A wire with seven sharp bends

A hard-walled strip of width 1 has mitred corners. Its centre line comes from infinity, turns 45° left at A, runs 2, turns 60° left at B, runs 3.5, turns 120° right at C, runs 4, turns 90° left at D, runs 1, turns 60° right at E, runs 1, turns 60° left at F, runs 3, turns 30° left at G, and goes on for ever. Bound the eigenvalues λₙ of −∇² below the continuum's edge π².

Bounds are rounded outwards (lower ones down, upper ones up). Gaps and binding energies come from the printed numbers.

A 60° sector of radius 2 fits into the outer corner at C, out to the inner corner. The first zero of J₃ is below 6.381, so λ₁ ≤ (6.381/2)² ≤ 10.18, too high to show binding.

Let the two leads start 1/4 beyond the first and last inner corners. Cut each lead off. A hard wall at the cut raises the levels. A Robin wall with the coefficient κ = √(t − ε), where t is that lead's threshold, can only lower any level that lies below the energy ε. With ε at the edge, finite elements (Lehmann–Goerisch from below, Ritz from above) bracket the count:

lead kept, in widths | Robin levels ≥ | hard levels ≤ | count | time
0 | 7.915, 8.906, 9.582, 9.847, 10.36 | 7.917, 8.909, 9.874 | 2 to 4 | 0.6 s
1/2 | 7.915, 8.906, 9.627, 9.852, 10.27 | 7.917, 8.909, 9.811, 10.06 | 3 to 4 | 0.7 s
3/2 | 7.915, 8.906, 9.667, 9.856, 10.15 | 7.917, 8.909, 9.743, 9.986 | 3 to 4 | 0.6 s

Putting ε at each level gives the lower bounds below, and trial tails that decay at the rate κ give the upper ones. Binding is the edge minus the upper bound.

n | κ | lower | upper | binding/edge | gap/binding
1 | 1.397 | 7.91606 | 7.91674 | 19.8% | 0.035%
2 | 0.9805 | 8.90722 | 8.90778 | 9.75% | 0.058%
3 | 0.4133 | 9.69862 | 9.69870 | 1.73% | 0.047%
4 | 0.04725 | 9.867289 | 9.867365 | 0.023% | 3.4%

So exactly four levels lie below the edge, and the hard walls miss one. By the same method, a lone bend has its lowest level in [9.8597, 9.8599] at 30°, [9.8208, 9.8210] at 45°, [9.7195, 9.7199] at 60°, [9.1690, 9.1702] at 90° and [7.9131, 7.9186] at 120°. So by the upper bounds λ₁ binds 1.00 times as strongly as the sharpest bend alone. The table gives the trial probabilities (uncertified).

n | AB | BC | CD | DE | EF | FG | both ends
1 | <0.1% | 50.0% | 50.0% | <0.1% | <0.1% | <0.1% | <0.1%
2 | <0.1% | 0.2% | 34.6% | 38.7% | 19.5% | 7.0% | <0.1%
3 | 47.6% | 26.3% | 0.6% | <0.1% | <0.1% | <0.1% | 25.5%
4 | <0.1% | <0.1% | 1.7% | 0.4% | 0.8% | 14.4% | 82.7%